Three protons and four neutrons in the 0d5/2 shell with an attraction in J = 5 pairs alone: bounds on the lowest I = 11/2, T = 1/2 level

Three protons and four neutrons occupy one j = 5/2 orbit, a finite basis of 12 states. In MeV,
H = −n₅,
where n_J counts the pairs of angular momentum J = 0, …, 5 (isospin 1 for even J, 0 for odd). The lowest level thus has as many J = 5 pairs as its quantum numbers permit. Bound E, the lowest of the three levels with total spin I = 11/2 and isospin T = 1/2.

Bounds are rounded outwards (lower ones down, upper ones up). Gaps and percentages come from the printed numbers.

⟨H⟩ depends only on the mean n_J ≥ 0, so minimizing it under any conditions that every state obeys bounds E from below. There are 7·6/2 = 21 pairs, so E ≥ 21·(−1) = −21. Written as a sum over pairs, T² fixes Y = n₀ + n₂ + n₄ at T(T + 1)/2 + 3·7·5/8 = 27/2. Likewise I² fixes X = 2 n₁ + 6 n₂ + 12 n₃ + 20 n₄ + 30 n₅ at I(I + 1) + 7·5·j(j + 1) = 143/4 + 1225/4 = 342. These sum rules give −7.50, at n₂ = 153/14, n₄ = 18/7 and n₅ = 15/2.

The square of the rank-k multipole operator (k = 2, …, 5) can't be negative. Recoupled into pairs, it is G_k = 7 + 2 Σ R_k(J) n_J ≥ 0, with R_k(J) = −6(−1)^J{5/2 5/2 J; 5/2 5/2 k} (a 6j symbol). The isovector one (k ≥ 1) is G′_k = 21 + 2 (Σ_(J even) − 3 Σ_(J odd)) R_k(J) n_J ≥ 0. The five holes form pairs too. In a channel of w = 2J + 1 (singlet) or 3(2J + 1) (triplet) states, reordering the operators counts h_J = n_J + w(1 − 2·7/12) ≥ 0 of them, so n₀ ≥ 1/2, n₁ ≥ 1/2, n₂ ≥ 5/2, n₃ ≥ 7/6, n₄ ≥ 9/2 and n₅ ≥ 11/6. The SO(5) quasi-spin Casimir gives n₀ = [(7 − v)(11 − v)/4 + t(t + 1) − 3/4]/6 at seniority v and reduced isospin t. State counting allows (v, t) = (3, 1/2) and (5, 1/2), with n₀ = 4/3 and 1/2, so n₀ ≤ 4/3.

Of these 16 inequalities the minimum violates seven. Each step imposes the violated one that raises the bound most. Only the closest runners-up are named, and bounds come from the unrounded minima.
1. G′₁ = 21 − (70 n₀ − 186 n₁ + 46 n₂ − 66 n₃ − 10 n₄ + 150 n₅)/35 is −24.8 there. Imposing G′₁ ≥ 0 gives E ≥ −5.57, at n₁ ≈ 1.94, n₂ ≈ 7.06, n₄ ≈ 6.44 and n₅ ≈ 5.56. In its place, n₃ ≥ 7/6 would give −6.34, n₁ ≥ 1/2 would give −7.00 and G₅ (which was −0.90) would give −7.18.
2. Imposing n₃ ≥ 7/6 gives E ≥ −5.15, at n₁ ≈ 1.19, n₂ ≈ 7.06, n₃ = 7/6, n₄ ≈ 6.44 and n₅ ≈ 5.15. In its place, n₀ ≥ 1/2 would give no gain, G₄ (which was −2.5) would give no gain and G′₂ (which was −3.6) would give no gain.
3. Imposing n₀ ≥ 1/2 gains nothing, but moves the minimum to n₀ = 1/2, n₁ ≈ 1.19, n₂ = 203/32, n₃ = 7/6, n₄ = 213/32 and n₅ ≈ 5.15.
Now all 16 hold. The linear program's multipliers give a certificate, in which no term after the first is negative in this sector. Using Σ n_J = 21,
H = −6919/1344 + (5/64) G′₁ + (5/14) h₃ + (31/56) (Y − 27/2) − (1/112) (X − 342) ≥ −6919/1344.
Leaving out one group at a time, the linear program falls to −5.84 without the G′_k and to −5.45 without the hole pairs, and can spare seniority, the even-rank G_k or the odd-rank G_k.

Trial states in this sector bound E from above. One of greatest G₂, with n_J ≈ 1.11, 1.23, 4.39, 1.93, 8.00, 4.33, gives E ≤ −4.33. The best I = 11/2, T = 1/2 vector in 9 determinants (20 ms), with n_J ≈ 0.86, 1.05, 4.95, 2.05, 7.69, 4.39, gives E ≤ −4.39. The best vector's excess of 0.76 MeV over −5.15 comes from the certificate's terms (multiplier times value in the unrounded state), led by (5/64)·5.60 for G′₁ (58%) and (5/14)·0.884 for h₃ (42%).

For O of the form a†a†a† (T1) or a†a†a (T2), the three-body terms of O†O + OO† ≥ 0 cancel, which leaves 25 matrix conditions on the n_J, of size ≤ 6. Another minimum of the linear program violates six, above all T2 at rank 3/2 and isospin 3/2. That one implies 10 n₀ + 89 n₁ + 4 n₂ + 116 n₃ + 44 n₄ − 135 n₅ ≥ 0, where step 3 has −131, and this cut alone gives −4.79. With all 25, a minimum (uncertified) has n_J ≈ 1.33, 1.16, 4.64, 1.60, 7.52, 4.74.
conditions | E ≥ | gap | time
sum rules | −7.50 | 311% | <1 ms
linear program | −5.15 | 76% | <1 ms
+ T1 | −5.15 | 76% | 10 ms
+ T2 | −4.74 | 35% | 30 ms
Gaps to the upper bound are shares of the 1 MeV spread of the pair energies. So −4.74 ≤ E ≤ −4.39 MeV, with the lower bound from the T2 row, whose own certificate isn't printed.

Nearby spins have these numbers of levels, two lower bounds and upper bound.
I | levels | linear program | + T1, T2 | E ≤
3/2 | 3 | −4.87 | −4.48 | −4.32
5/2 | 4 | −4.91 | −4.57 | −4.39
7/2 | 4 | −4.97 | −4.55 | −4.30
9/2 | 4 | −5.05 | −4.68 | −4.53
11/2 | 3 | −5.15 | −4.74 | −4.39
13/2 | 2 | −5.27 | −4.86 | −4.74
15/2 | 1 | −5.40 | −4.94 | −4.35
17/2 | 1 | −5.55 | −5.10 | −5.02
The lowest T = 1/2 level lies at or below −5.02. Run on all 9 possible spins, listed or not, the linear program leaves 9/2 ≤ I ≤ 17/2 for it, the least bound among the rest being −4.97 at I = 7/2. Adding T1 and T2 proves that I = 17/2, the least bound among the rest being −4.94 at I = 15/2.